Handy–Bessis bounds for a linear rotor in the potential −10 cos²θ − 25 cos³θ, with M = 1

A linear rigid rotor at an angle θ to a field has H = J² + V, with V = −10 cos²θ − 25 cos³θ, in units of its rotational constant. Its angular momentum about the field is M = 1, and J is not truncated. Bound the lowest level of this sector, E₀.

Bounds, including derived ones, are rounded outwards (lower ones down, upper ones up). Widths and widening factors come from the printed numbers.

Let z = cos θ, with a prime for d/dz. The lowest state has no node, so μₜ = ∫zᵗ Gψ dz, with G = (1 − z²)^(1/2), are the moments of a positive measure. For a test function Gh, (H − E)Gh = GR with
  R = (z² − 1)h″ + 4zh′ + (−25z³ − 10z² + 2 − E)h.
At E = E₀, ∫GRψ dz = 0. Taking h = zᵗ gives
  −25μₜ₊₃ − 10μₜ₊₂ + [(t + 1)(t + 2) − E]μₜ − t(t − 1)μₜ₋₂ = 0
With μ₀ = 1, in terms of E, μ₁ and μ₂,
  μ₃ = 0.08 − 0.04E − 0.4μ₂
  μ₄ = −0.032 + 0.016E + 0.24μ₁ − 0.04Eμ₁ + 0.16μ₂
  μ₅ = (−42 − 4E − 60μ₁ + 10Eμ₁ + 260μ₂ − 25Eμ₂)/625
  μ₆ = (284 − 102E + 5E² − 630μ₁ − 20Eμ₁ − 1520μ₂ + 100Eμ₂)/3125

Their Hankel matrix must be positive, also when weighted by 1 − z². For instance,
  μ₂μ₄ − μ₃² = (−4 + 4E − E² + 20μ₂ − 10Eμ₂ + 150μ₁μ₂ − 25Eμ₁μ₂)/625 ≥ 0
Where that fails, some h has R > 0, which the integral above forbids at E₀. At E = −14,
  h = z⁵ − z³ + z² − 0.4z + 0.15
  h′ = 5z⁴ − 3z² + 2z − 0.4
  h″ = 20z³ − 6z + 2
  R = −25z⁸ − 10z⁷ + 25z⁶ + 41z⁵ − 53.75z³ + 24.5z² − 2z + 0.4
R is positive for −1 < z < 1, with minimum 0.041 at z ≈ 0.635. As h > 0 too, the local energy E + R/h exceeds E, and E₀ > −14 (Barta).
At E = −11.6,
  h = z⁷ − z⁵ + z⁴ + 0.18z² − 0.08z + 0.07
  h′ = 7z⁶ − 5z⁴ + 4z³ + 0.36z − 0.08
  h″ = 42z⁵ − 20z³ + 12z² + 0.36
  R = −25z¹⁰ − 10z⁹ + 25z⁸ + 68.6z⁷ − 10z⁶ − 100.1z⁵ + 41.8z⁴ + 19.05z³ − 8.452z² − 1.408z + 0.592
R is positive for −1 < z < 1, with minimum 0.0081 at z ≈ 0.732. Also h > 0, so E₀ > −11.6.
At E = −9,
  h = −z⁵ − 0.2z + 0.05
  h′ = −5z⁴ − 0.2
  h″ = −20z³
  R = 25z⁸ + 10z⁷ − 51z⁵ + 5z⁴ + 20.75z³ − 0.5z² − 3z + 0.55
R is positive for −1 < z < 1, with minimum 0.061 at z ≈ 0.779. Here h changes sign at z ≈ 0.246. Kept only where h < 0, so that hR < 0, the test function is a trial state of energy below E, so E₀ < −9.
The table has the best bounds found as more moments are used, each with an exactly checked h. Diagonalization guides the search for E. The interval's width is relative to the first excitation energy in this sector, E₁ − E₀ ≈ 13.2.

moments up to | matrix size | E₀ | width | seconds
z⁴ | 3 | [−31.2, 2.3] | 2.5 | 0.04
z⁶ | 4 | [−18.9, −3.6] | 1.2 | 0.04
z⁸ | 5 | [−13.4, −9.5] | 0.30 | 0.04
z¹⁰ | 6 | [−11.45, −10.77] | 0.052 | 0.05
z¹² | 7 | [−11.07, −10.986] | 0.0064 | 0.05
z¹⁴ | 8 | [−11.0211, −11.0135] | 5.8×10⁻⁴ | 0.06
z¹⁶ | 9 | [−11.01683, −11.01624] | 4.5×10⁻⁵ | 0.08
z²⁰ | 11 | [−11.0164831, −11.0164811] | 1.5×10⁻⁷ | 0.1

With moments up to z¹⁰: leaving out the matrix weighted by 1 − z² widens the interval to [−66.3, −10.77], by a factor of 82.

E₀ is concave in the coefficient of z³ in V, with slope ⟨z³⟩. The same method gives E₀ ≥ −11.588601 at −26 and E₀ ≥ −10.450828 at −24. The chords to E₀ ≤ −11.0164811 at −25 put ⟨z³⟩ in [0.5656, 0.5722], and diagonalization gives 0.5689.

Perturbation theory about the free rotor multiplies its lowest state by 1 + h₁ + h₂ + …, with
  h₁ = (75z + 36z² + 50z³)/36
  h₂ = (283500z + 447354z² + 283500z³ + 395475z⁴ + 132300z⁵ + 87500z⁶)/136080
Its partial sums, of the terms as rounded, compare with the best bounds on E₀ as follows.

order | energy term | sum | (sum − nearer bound)/(E₁ − E₀)
0 and 1 | 0 | 0 | 0.83
2 | −24853/3780 ≈ −6.57 | −6.57 | 0.34
3 | −51329/5775 ≈ −8.89 | −15.46 | −0.34
4 | ≈ −11.19 | −26.65 | −1.2
5 | ≈ −3.42 | −30.07 | −1.4
6 | ≈ 24.20 | −5.87 | 0.39

Let E* be the lowest level for M = 2. With test functions (1 − z²) h,
  R = (z² − 1)h″ + 6zh′ + (−25z³ − 10z² + 6 − E)h
  −25μₜ₊₃ − 10μₜ₊₂ + [(t + 2)(t + 3) − E]μₜ − t(t − 1)μₜ₋₂ = 0
  μ₃ = 0.24 − 0.04E − 0.4μ₂
  μ₄ = −0.096 + 0.016E + 0.48μ₁ − 0.04Eμ₁ + 0.16μ₂
  μ₅ = (−26 − 4E − 120μ₁ + 10Eμ₁ + 460μ₂ − 25Eμ₂)/625
At E = −1,
  h = z⁷ + z⁶ − z⁵ + 0.6z⁴ + 0.6z³ + 0.35z² + 0.06z + 0.16
  h′ = 7z⁶ + 6z⁵ − 5z⁴ + 2.4z³ + 1.8z² + 0.7z + 0.06
  h″ = 42z⁵ + 30z⁴ − 20z³ + 7.2z² + 3.6z + 0.7
  R = −25z¹⁰ − 35z⁹ + 15z⁸ + 86z⁷ + 52z⁶ − 113.75z⁵ − 9.2z⁴ + 34z³ − 1.45z² − 2.82z + 0.42
R is positive for −1 < z < 1, with minimum 0.0091 at z ≈ 0.681. Also h > 0, so E* > −1.
At E = 0,
  h = −z⁷ − 0.5z⁴ − 0.4z³ − 0.19z² − 0.204z − 0.06
  h′ = −7z⁶ − 2z³ − 1.2z² − 0.38z − 0.204
  h″ = −42z⁵ − 6z² − 2.4z − 0.38
  R = 25z¹⁰ + 10z⁹ − 77.5z⁷ + 15z⁶ + 50.75z⁵ − 14z⁴ − 8.46z³ + 2.8z² − 0.048z + 0.02
R is positive for −1 < z < 1, with minimum 0.0065 at z ≈ 0.427. Here h changes sign at z ≈ −0.361, so E* < 0.
Moments up to z²⁰ put E* in [−0.2851231, −0.2851216], and E* − E₀ in [10.7313580, 10.7313615].